Ground-state bootstrap of a Kerr oscillator with three-photon driving

A bosonic mode a has, with no cut-off on the number of quanta,
  H = a†²a² − 3a†a + 0.5(a†³ + a³) + 0.1(a†³a + a†a³).
Bound its lowest eigenvalue E₀ on both sides.

Bounds, including derived ones, are rounded outwards (lower ones down, upper ones up). Widths and growth factors come from the printed numbers, and keep two significant digits.

Means are taken in a ground state, averaged over complex conjugation, so they are real. The equation of motion is
  [a, H] = 0.3a†²a + 2a†a² + 0.1a³ + 1.5a†² − 3a
For y(m, n) = ⟨a†ᵐaⁿ⟩, stationarity is the recursion
  0.1(m − 3n) y(m + 2, n) + 2(m − n) y(m + 1, n + 1) + 0.1(3m − n) y(m, n + 2) − 1.5n y(m + 2, n − 1) + 1.5m y(m − 1, n + 2) − 0.3n(n − 1) y(m + 1, n − 1) + (m − n)(m + n − 4) y(m, n) + 0.3m(m − 1) y(m − 1, n + 1) − 1.5n(n − 1) y(m + 1, n − 2) + 1.5m(m − 1) y(m − 2, n + 1) − 0.1n(n − 2)(n − 1) y(m, n − 2) + 0.1m(m − 2)(m − 1) y(m − 2, n) − 0.5n(n − 2)(n − 1) y(m, n − 3) + 0.5m(m − 2)(m − 1) y(m − 3, n) = 0
Some of its first cases, as ⟨[O, H]⟩ = 0, are
  O = a: 0.1⟨a³⟩ + 2.3⟨a†a²⟩ + 1.5⟨a²⟩ − 3⟨a⟩ = 0
  O = a²: 0.2⟨a⁴⟩ + 4⟨a†a³⟩ + 0.6⟨a†²a²⟩ + 3⟨a†a²⟩ − 4⟨a²⟩ + 0.6⟨a†a⟩ + 3⟨a⟩ = 0
  O = a†a²: −0.1⟨a†a⁴⟩ + 2.5⟨a†²a³⟩ − 1.5⟨a⁴⟩ + 3⟨a†a³⟩ − 0.4⟨a†a²⟩ + 3⟨a²⟩ = 0
  O = a³: 0.3⟨a⁵⟩ + 6⟨a†a⁴⟩ + 0.9⟨a†²a³⟩ + 4.5⟨a†²a²⟩ − 3⟨a³⟩ + 1.8⟨a†a²⟩ + 9⟨a†a⟩ + 0.6⟨a⟩ + 3 = 0
No operator lowers the ground energy, so ⟨O†[H, O]⟩ ≥ 0:
  O = a: −0.4⟨a†a³⟩ − 2⟨a†²a²⟩ − 1.5⟨a³⟩ + 3⟨a†a⟩ ≥ 0
  O = a†: 0.4⟨a†a³⟩ + 2⟨a†²a²⟩ + 1.5⟨a³⟩ + 0.6⟨a²⟩ + ⟨a†a⟩ − 3 ≥ 0
  O = a†a: −0.4⟨a†a³⟩ − 4.5⟨a³⟩ ≥ 0
  O = a²: −0.8⟨a†²a⁴⟩ − 4⟨a†³a³⟩ − 3⟨a†a⁴⟩ − 0.6⟨a†a³⟩ + 4⟨a†²a²⟩ − 3⟨a³⟩ ≥ 0
  O = a†²: 0.8⟨a†²a⁴⟩ + 4⟨a†³a³⟩ + 3⟨a†a⁴⟩ + 4.6⟨a†a³⟩ + 20⟨a†²a²⟩ + 9⟨a³⟩ + 4.8⟨a²⟩ + 8⟨a†a⟩ − 8 ≥ 0

For a short certificate, H equals −9.4 + v†Gv, where the positive pivots of G's Gaussian elimination show that it is a sum of squares:
  v = (a², a†a, a, a†, 1), G = [0.44, 0.1, −0.13, 0.5, 0.14; 0.1, 0.56, 0.03, 0.1, −2.1; −0.13, 0.03, 0.05, −0.14, −0.29; 0.5, 0.1, −0.14, 0.59, 0.19; 0.14, −2.1, −0.29, 0.19, 8.81], pivots ≈ 0.44, 0.54, 0.0050, 0.0044, 0.28
So E₀ ≥ −9.4.

By themselves, squares O†O with O above degree 2 add nothing, since their leading terms can't cancel. They count in the rows that impose both ⟨O†O⟩ ≥ 0 and ⟨O†[H, O]⟩ ≥ 0. The table has the least and greatest ⟨H⟩ that the constraints allow, for all O up to a degree, from exactly checked semidefinite duals. The width between them is relative to 0.326, the best upper bound's gain over the best coherent state, whose energy is about −6.221.

constraints | free moments | lower | upper | width | seconds
squares only | 8 | −8.431 | none | — | 0.01
both, degree 2 | 9 | −8.431 | −1.552 | 21 | 0.04
both, degree 3 | 12 | −6.903 | −2.711 | 13 | 0.08
both, degree 4 | 15 | −6.561 | −5.028 | 4.7 | 0.1
both, degree 5 | 18 | −6.5465081 | −6.342 | 0.63 | 0.2
both, degree 6 | 21 | −6.546506439 | −6.546506437 | 6.1×10⁻⁹ | 0.6

A trial state with 70 oscillator states gives E₀ ≤ −6.546506438. With constraints left out at degree 5, each bound's distance from the opposite end of the best interval, [−6.546506439, −6.546506438], grows by the factor in brackets:

restriction | lower | upper
O above degree 2 only annihilates | −7.780 (×7.4×10⁵) | −1.573 (×24)
O above degree 2 has at most one creation operator | −6.644 (×59000) | −4.921 (×7.9)
⟨O†[H, O]⟩ ≥ 0 only to degree 4, stationarity kept | −6.546524 (×11) | −6.083 (×2.3)
⟨O†O⟩ only to degree 4 | −6.5465158 (×5.6) | −6.254 (×1.4)

With ⟨H⟩ at most the trial state's energy, the constraints bound other means, beside uncertified values.

mean of | certified at degree 5 | an optimum with squares only
a†a | [3.11516, 3.11518] | 3.58
a†²a² | [9.16027, 9.16032] | 9.71
a† + a | [1.64190, 1.64192] | 0.63
a†² + a² | [−3.33232, −3.33229] | −1.87

The best coherent state, rounded to a = 0.8 + 1.6i, gives E₀ ≤ −6.220. The ratio ⟨a†²a²⟩/⟨a†a⟩² is in [0.9439, 0.9440], so the number distribution is narrower than Poisson's.